Three-index conditions on a few orbitals: cyclopentadienone (C₅H₄O) with C2–H1 at 1.6 Å, (6e, 6o)

The model geometry is planar C2v, with these bond lengths in Å: C1–O 1.20; C1–C2, C1–C5 1.50; C2–C3, C4–C5 1.33; C3–C4 1.48; C2–H1, C5–H4 1.07; C3–H2, C4–H3 1.08. Angles: C5–C1–C2 105°, H1–C2–C1 123°, H2–C3–C2 128°. From there C2–H1 is set to 1.6 Å, the pieces moving rigidly. H is the Coulomb Hamiltonian of 6 electrons in the 6 natural orbitals of a ¹A′ CASSCF/6-31G solution, with 18 inner orbitals (16 a′, 2 a″) kept full. This finite model is defined by its integrals in double precision, and its lower bounds say nothing about the continuum.

Orbitals (Cs labels; main atomic weights):
1 (a′): σ(C2–C3); C3 2p 39%, C2 2p 32%
2 (a′): σ(C2–H1); H1 1s 46%, C2 2p 39%
3 (a″): π(C2–C3); C2 2p 50%, C3 2p 46%
4 (a′): σ*(C2–H1); H1 1s 53%, C2 2p 29%
5 (a″): π*(C2–C3); C3 2p 48%, C2 2p 47%
6 (a′): σ*(C2–C3); C2 2p 31%, C3 2p 27%, C3 2s 22%

The determinant Φ with occupations |222000⟩ lies at −266.2736 hartree. E is H's lowest singlet eigenvalue, in millihartree (mEh) from there, and −E will be called the correlation energy. On which orbitals must T1 and T2′ be imposed to mend the DQG lower bound?

Energy bounds are rounded outwards (lower ones down, upper ones up). The gaps and percentages that follow come from the printed numbers.

⟨H⟩ is linear in the one- and two-electron density matrices (the moments), so its minimum under conditions that every state obeys is a lower bound, here certified in interval arithmetic. The minimizing moments are called the optimum. With annihilators a, occupations n = a†a and their total N, ⟨B†B⟩ ≥ 0 for any linear combination B of monomials aa (D), a†a† (Q) or a†a (G). For aaa (T1) or a†aa (T2), the three-electron terms cancel in ⟨B†B + BB†⟩ ≥ 0. T2′ is ⟨B†B + CC†⟩ ≥ 0, where C is of type a†aa and B adds single annihilators to it. The moments are spin-invariant, and obey the sum rules ⟨X(N − 6)⟩ = ⟨XS_z⟩ = 0 for X = 1 or a†a.

Full CI (95 ¹A′ functions) gives a state Ψ with the leading weights |222000⟩ 0.910, |202200⟩ 0.036, |220020⟩ 0.032, |121011⟩ 0.0082, |211110⟩ 0.0053, |022002⟩ 0.0028 and occupations 1.982, 1.917, 1.917, 0.084, 0.083, 0.018. Ψ proves E ≤ −98.014 and is numerically exact, so a lower bound's gap to that is its own slack. DQG gives E ≥ −104.58 in 0.05 s, a gap of 6.566 mEh, or 6.7% of the correlation energy.

Restricted to k orbitals, T1 and T2′ are matrices with one row for each operator, or k(2k² − k + 1) spin-adapted rows. The DQG optimum, with (uncertified) occupations 1.980, 1.913, 1.906, 0.089, 0.093, 0.020, violates them by over 10⁻⁵ on 6 of the 15 pairs, 19 of the 20 triples and 15 of the 15 quadruples of orbitals. An eigenvalue is the least value of a condition's mean square over B with coefficients of norm 1. Each line below adds the conditions on one of the most violated sets to DQG, or on all sets of a size at once, as separate matrices.
orbitals | rows | lowest eigenvalue | E ≥ | DQG gap closed
{4,5} | 14 | −0.0011 | −104.49 | 1.4%
{1,5} | 14 | −0.00092 | −104.57 | 0.2%
{2,4,5} | 48 | −0.0028 | −104.22 | 5.5%
{2,3,4} | 48 | −0.0026 | −104.37 | 3.2%
{1,2,5} | 48 | −0.0024 | −104.53 | 0.8%
{2,3,4,5} | 116 | −0.012 | −102.62 | 30%
{1,2,4,6} | 116 | −0.0052 | −102.38 | 34%
{1,2,4,5} | 116 | −0.0034 | −103.79 | 12%
{2,4,5,6} | 116 | −0.0033 | −103.67 | 14%
all pairs | 210 | – | −104.36 | 3.4%
all triples | 960 | – | −103.43 | 18%
all quadruples | 1740 | – | −100.47 | 63%

Now grow the best of those quadruples, 1 [σ(C2–C3)], 2 [σ(C2–H1)], 4 [σ*(C2–H1)] and 6 [σ*(C2–C3)], by adding each time the orbital that exposes the lowest eigenvalue. The DQG optimum violates T1 on the set. Take B₁ = a₆↑a₄↓a₁↑ and B₂ = a₆↑a₄↓a₂↑ (braces are anticommutators).
rounded mean of | Ψ | DQG
{B₁†, B₁} = n₁↑n₄↓n₆↑ + (1−n₁↑)(1−n₄↓)(1−n₆↑) = 1 − n₁↑ − n₄↓ − n₆↑ + n₁↑n₄↓ + n₁↑n₆↑ + n₄↓n₆↑ | 0.0013 | 0.0005
{B₂†, B₂} = n₂↑n₄↓n₆↑ + (1−n₂↑)(1−n₄↓)(1−n₆↑) | 0.0022 | 0.0004
{B₁†, B₂} = [n₄↓n₆↑ − (1−n₄↓)(1−n₆↑)]a†₁↑a₂↑ = −(1 − n₄↓ − n₆↑)a†₁↑a₂↑ | −0.0008 | −0.0022
In the last column the cross term's size exceeds the Cauchy–Schwarz limit √(0.0005×0.0004) = 0.0004. For B = B₁ + B₂, ⟨B†B + BB†⟩ = 0.0005 + 0.0004 − 2×0.0022 = −0.0035, against 0.0019 in Ψ.
The DQG optimum violates T2′ on the set. Take B₁ = a†₂↓a₆↑a₂↑ and B₂ = a†₂↓a₆↑a₁↑.
rounded mean of | Ψ | DQG
{B₁†, B₁} = n₂↑(1−n₂↓)n₆↑ + (1−n₂↑)n₂↓(1−n₆↑) = n₂↓ − n₂↑n₂↓ + n₂↑n₆↑ − n₂↓n₆↑ | 0.0034 | 0.0016
{B₂†, B₂} = n₁↑(1−n₂↓)n₆↑ + (1−n₁↑)n₂↓(1−n₆↑) | 0.0013 | 0.0015
{B₁†, B₂} = [(1−n₂↓)n₆↑ − n₂↓(1−n₆↑)]a†₂↑a₁↑ = −(n₂↓ − n₆↑)a†₂↑a₁↑ | −0.0014 | −0.0030
In the last column the cross term's size exceeds the Cauchy–Schwarz limit √(0.0016×0.0015) = 0.0015. For B = B₁ + B₂, ⟨B†B + BB†⟩ = 0.0016 + 0.0015 − 2×0.0030 = −0.0029, against 0.0019 in Ψ. With 116 rows on {1,2,4,6} (0.09 s), E ≥ −102.38: 34% of the DQG gap is closed.

Adding orbital 3 or 5 would expose an eigenvalue of −0.0029 or −0.0024, so 3 [π(C2–C3)] is next. The previous optimum violates T1 on the enlarged set. Take B₁ = a₆↓a₃↑a₁↑ and B₂ = a₆↑a₃↓a₁↑.
rounded mean of | Ψ | optimum
{B₁†, B₁} = n₁↑n₃↑n₆↓ + (1−n₁↑)(1−n₃↑)(1−n₆↓) = 1 − n₁↑ − n₃↑ − n₆↓ + n₁↑n₃↑ + n₁↑n₆↓ + n₃↑n₆↓ | 0.0026 | 0.0018
{B₂†, B₂} = n₁↑n₃↓n₆↑ + (1−n₁↑)(1−n₃↓)(1−n₆↑) | 0.0018 | 0.0009
{B₁†, B₂} = [n₁↑ + (1−n₁↑)]a†₃↑a†₆↓a₆↑a₃↓ = a†₃↑a†₆↓a₆↑a₃↓ | 0.0014 | 0.0018
In the last column the cross term's size exceeds the Cauchy–Schwarz limit √(0.0018×0.0009) = 0.0013. For B = B₁ − B₂, ⟨B†B + BB†⟩ = 0.0018 + 0.0009 − 2×0.0018 = −0.0009, against 0.0016 in Ψ.
The previous optimum violates T2′ on the enlarged set. Take B₁ = a†₃↓a₃↑a₁↑ and B₂ = a†₆↓a₆↑a₁↑.
rounded mean of | Ψ | optimum
{B₁†, B₁} = n₁↑n₃↑(1−n₃↓) + (1−n₁↑)(1−n₃↑)n₃↓ = n₃↓ + n₁↑n₃↑ − n₁↑n₃↓ − n₃↑n₃↓ | 0.00484 | 0.00194
{B₂†, B₂} = n₁↑n₆↑(1−n₆↓) + (1−n₁↑)(1−n₆↑)n₆↓ | 0.00169 | 0.00107
{B₁†, B₂} = [n₁↑ + (1−n₁↑)]a†₃↑a†₆↓a₆↑a₃↓ = a†₃↑a†₆↓a₆↑a₃↓ | 0.00139 | 0.00180
In the last column the cross term's size exceeds the Cauchy–Schwarz limit √(0.00194×0.00107) = 0.00144. For B = B₁ − B₂, ⟨B†B + BB†⟩ = 0.00194 + 0.00107 − 2×0.00180 = −0.00059, against 0.00375 in Ψ. With 230 rows on {1,2,3,4,6} (0.2 s), E ≥ −101.41: 48% of the DQG gap is closed.

Orbital 5 [π*(C2–C3)] comes last. The previous optimum violates T1 on the enlarged set. Take B₁ = a₅↓a₅↑a₂↑ and B₂ = a₅↑a₄↓a₃↑.
rounded mean of | Ψ | optimum
{B₁†, B₁} = n₂↑n₅↑n₅↓ + (1−n₂↑)(1−n₅↑)(1−n₅↓) = 1 − n₂↑ − n₅↑ − n₅↓ + n₂↑n₅↑ + n₂↑n₅↓ + n₅↑n₅↓ | 0.0690 | 0.0680
{B₂†, B₂} = n₃↑n₄↓n₅↑ + (1−n₃↑)(1−n₄↓)(1−n₅↑) | 0.0037 | 0.0013
{B₁†, B₂} = −[n₅↑ + (1−n₅↑)]a†₂↑a†₅↓a₄↓a₃↑ = −a†₂↑a†₅↓a₄↓a₃↑ | −0.0139 | −0.0167
In the last column the cross term's size exceeds the Cauchy–Schwarz limit √(0.0680×0.0013) = 0.0094. For B = B₁ + 3B₂, ⟨B†B + BB†⟩ = 0.0680 + 9×0.0013 − 6×0.0167 = −0.0205, against 0.0189 in Ψ.
The previous optimum violates T2′ on the enlarged set. Take B₁ = a†₄↓a₅↓a₅↑ and B₂ = a†₂↑a₅↑a₃↑.
rounded mean of | Ψ | optimum
{B₁†, B₁} = (1−n₄↓)n₅↑n₅↓ + n₄↓(1−n₅↑)(1−n₅↓) = n₄↓ − n₄↓n₅↑ − n₄↓n₅↓ + n₅↑n₅↓ | 0.0693 | 0.0682
{B₂†, B₂} = (1−n₂↑)n₃↑n₅↑ + n₂↑(1−n₃↑)(1−n₅↑) | 0.0038 | 0.0013
{B₁†, B₂} = −[n₅↑ + (1−n₅↑)]a†₂↑a†₅↓a₄↓a₃↑ = −a†₂↑a†₅↓a₄↓a₃↑ | −0.0139 | −0.0167
In the last column the cross term's size exceeds the Cauchy–Schwarz limit √(0.0682×0.0013) = 0.0094. For B = B₁ + 3B₂, ⟨B†B + BB†⟩ = 0.0682 + 9×0.0013 − 6×0.0167 = −0.0203, against 0.0201 in Ψ. With 402 rows on {1,2,3,4,5,6} (0.4 s), E ≥ −98.277: 96% of the DQG gap is closed, and 0.263 mEh (0.27% of the correlation energy) is left.

Leaving one orbital out loses part of the full gain, from DQG to T1 and T2′ on all orbitals:
orbital | occupation in Ψ | E ≥ | share of the full gain lost
1 [σ(C2–C3)] | 1.982 | −101.54 | 52%
2 [σ(C2–H1)] | 1.917 | −102.61 | 69%
3 [π(C2–C3)] | 1.917 | −101.43 | 50%
4 [σ*(C2–H1)] | 0.084 | −102.22 | 63%
5 [π*(C2–C3)] | 0.083 | −101.41 | 50%
6 [σ*(C2–C3)] | 0.018 | −101.26 | 47%

So 5 of the 6 orbitals, with 57% of the rows, bring 50% of what all 6 gain.